Ten impenetrable particles of unequal masses

Point particles of masses 1, 4, 2, 2, 3, 1, 4, 3, 2 and 3 keep that order in a hard box of length 1. H = −Σ(1/mᵢ)∂ᵢ², and ψ vanishes at every contact, so this is a billiard in a 10-simplex. Bound its ground energy E, in units of π².

Bounds are rounded outwards (lower ones down, upper ones up). Percentages come from the printed bounds.

Equal masses m are free fermions with E = 385/m, and adding mass lowers E, so 385/4 ≤ E ≤ 385.

Let s₀, …, s₁₀ be the gaps. Their product φ is positive, and its local energy Hφ/φ, whose minimum is a lower bound (Barta), is 2/(s₀s₁) + 1/(2s₁s₂) + 1/(s₂s₃) + 1/(s₃s₄) + 2/(3s₄s₅) + 2/(s₅s₆) + 1/(2s₆s₇) + 2/(3s₇s₈) + 1/(s₈s₉) + 2/(3s₉s₁₀). Apply AM–GM with the weights (8, 2, 5, 5, 3, 7, 3, 4, 4, 5)/46. The resulting monomial is least at s = (8, 10, 7, 10, 8, 10, 10, 7, 8, 9, 5)/92, so π²E ≥ 8×46³/(5⁵·7²¹·8³⁸·9¹²·10⁵⁰·12⁷·15⁵)^(1/46), or E ≥ 115.1.

Dropping the kinetic energy of every (k + 1)-th particle turns it into a wall that may stand anywhere. A block between walls costs e/length², and by Hölder the blocks together cost at least (Σ∛e)³. Unequal blocks are triangles and tetrahedra, certified by finite elements. Their e and all cube roots are rounded down.

k | frozen particles | blocks' masses and e | cost
1 | 1, 3, 5, 7, 9 | (4) 1/4; (2) 1/2; (1) 1; (3) 1/3; (3) 1/3 | (0.629 + 0.793 + 1 + 0.693 + 0.693)³ ≥ 55.21
1 | 2, 4, 6, 8, 10 | (1) 1; (2) 1/2; (3) 1/3; (4) 1/4; (2) 1/2 | (1 + 0.793 + 0.693 + 0.629 + 0.793)³ ≥ 59.68
2 | 1, 4, 7, 10 | (4, 2) 1.821; (3, 1) 3.111; (3, 2) 2.062 | (1.221 + 1.459 + 1.272)³ ≥ 61.72
2 | 2, 5, 8 | (1) 1; (2, 2) 5/2; (1, 4) 2.812; (2, 3) 2.062 | (1 + 1.357 + 1.411 + 1.272)³ ≥ 128.0
2 | 3, 6, 9 | (1, 4) 2.812; (2, 3) 2.062; (4, 3) 1.450; (3) 1/3 | (1.411 + 1.272 + 1.131 + 0.693)³ ≥ 91.55
3 | 1, 5, 9 | (4, 2, 2) 5.629; (1, 4, 3) 6.896; (3) 1/3 | (1.778 + 1.903 + 0.693)³ ≥ 83.68
3 | 2, 6, 10 | (1) 1; (2, 2, 3) 6.125; (4, 3, 2) 4.953 | (1 + 1.829 + 1.704)³ ≥ 93.14
3 | 3, 7 | (1, 4) 2.812; (2, 3, 1) 8.346; (3, 2, 3) 5.325 | (1.411 + 2.028 + 1.746)³ ≥ 139.3
3 | 4, 8 | (1, 4, 2) 7.895; (3, 1, 4) 6.515; (2, 3) 2.062 | (1.991 + 1.867 + 1.272)³ ≥ 135.0

Each particle moves in k of its k + 1 rows, so E ≥ 55.21 + 59.68 ≥ 114.8, E ≥ (61.72 + 128.0 + 91.55)/2 ≥ 140.6 and E ≥ (83.68 + 93.14 + 139.3 + 135.0)/3 ≥ 150.3. From above, try Πsᵃ, with a power a for each gap.

gap | adjacent Σ1/m | a | Σ(1/m)/(2a − 1) | mean s
s₀ | 1 | 3/2 | 1/2 | 4/44 = 0.091
s₁ | 1 + 1/4 = 5/4 | 7/4 | 1/2 | 4.5/44 = 0.102
s₂ | 1/4 + 1/2 = 3/4 | 3/2 | 3/8 | 4/44 = 0.091
s₃ | 1/2 + 1/2 = 1 | 3/2 | 1/2 | 4/44 = 0.091
s₄ | 1/2 + 1/3 = 5/6 | 3/2 | 5/12 | 4/44 = 0.091
s₅ | 1/3 + 1 = 4/3 | 7/4 | 8/15 | 4.5/44 = 0.102
s₆ | 1 + 1/4 = 5/4 | 7/4 | 1/2 | 4.5/44 = 0.102
s₇ | 1/4 + 1/3 = 7/12 | 5/4 | 7/18 | 3.5/44 = 0.080
s₈ | 1/3 + 1/2 = 5/6 | 3/2 | 5/12 | 4/44 = 0.091
s₉ | 1/2 + 1/3 = 5/6 | 3/2 | 5/12 | 4/44 = 0.091
s₁₀ | 1/3 | 1 | 1/3 | 3/44 = 0.068

With Σ(2a + 1) = 44 and the fourth column's sum, Dirichlet's integral gives π²E ≤ 43×42×(1757/360)/4. A polynomial factor improves on it:

degree | terms | E ≤ | excess over 150.3 | time
0 | 1 | 223.3 | 49% | 9 ms
1 | 11 | 222.8 | 48% | 10 ms
2 | 66 | 204.0 | 36% | 20 ms
3 | 286 | 199.9 | 33% | 0.2 s

So 150.3 ≤ E ≤ 199.9, where the lower bound is that of k = 3. The last trial state has the mean gaps (0.093, 0.102, 0.087, 0.095, 0.090, 0.105, 0.103, 0.080, 0.089, 0.089, 0.067).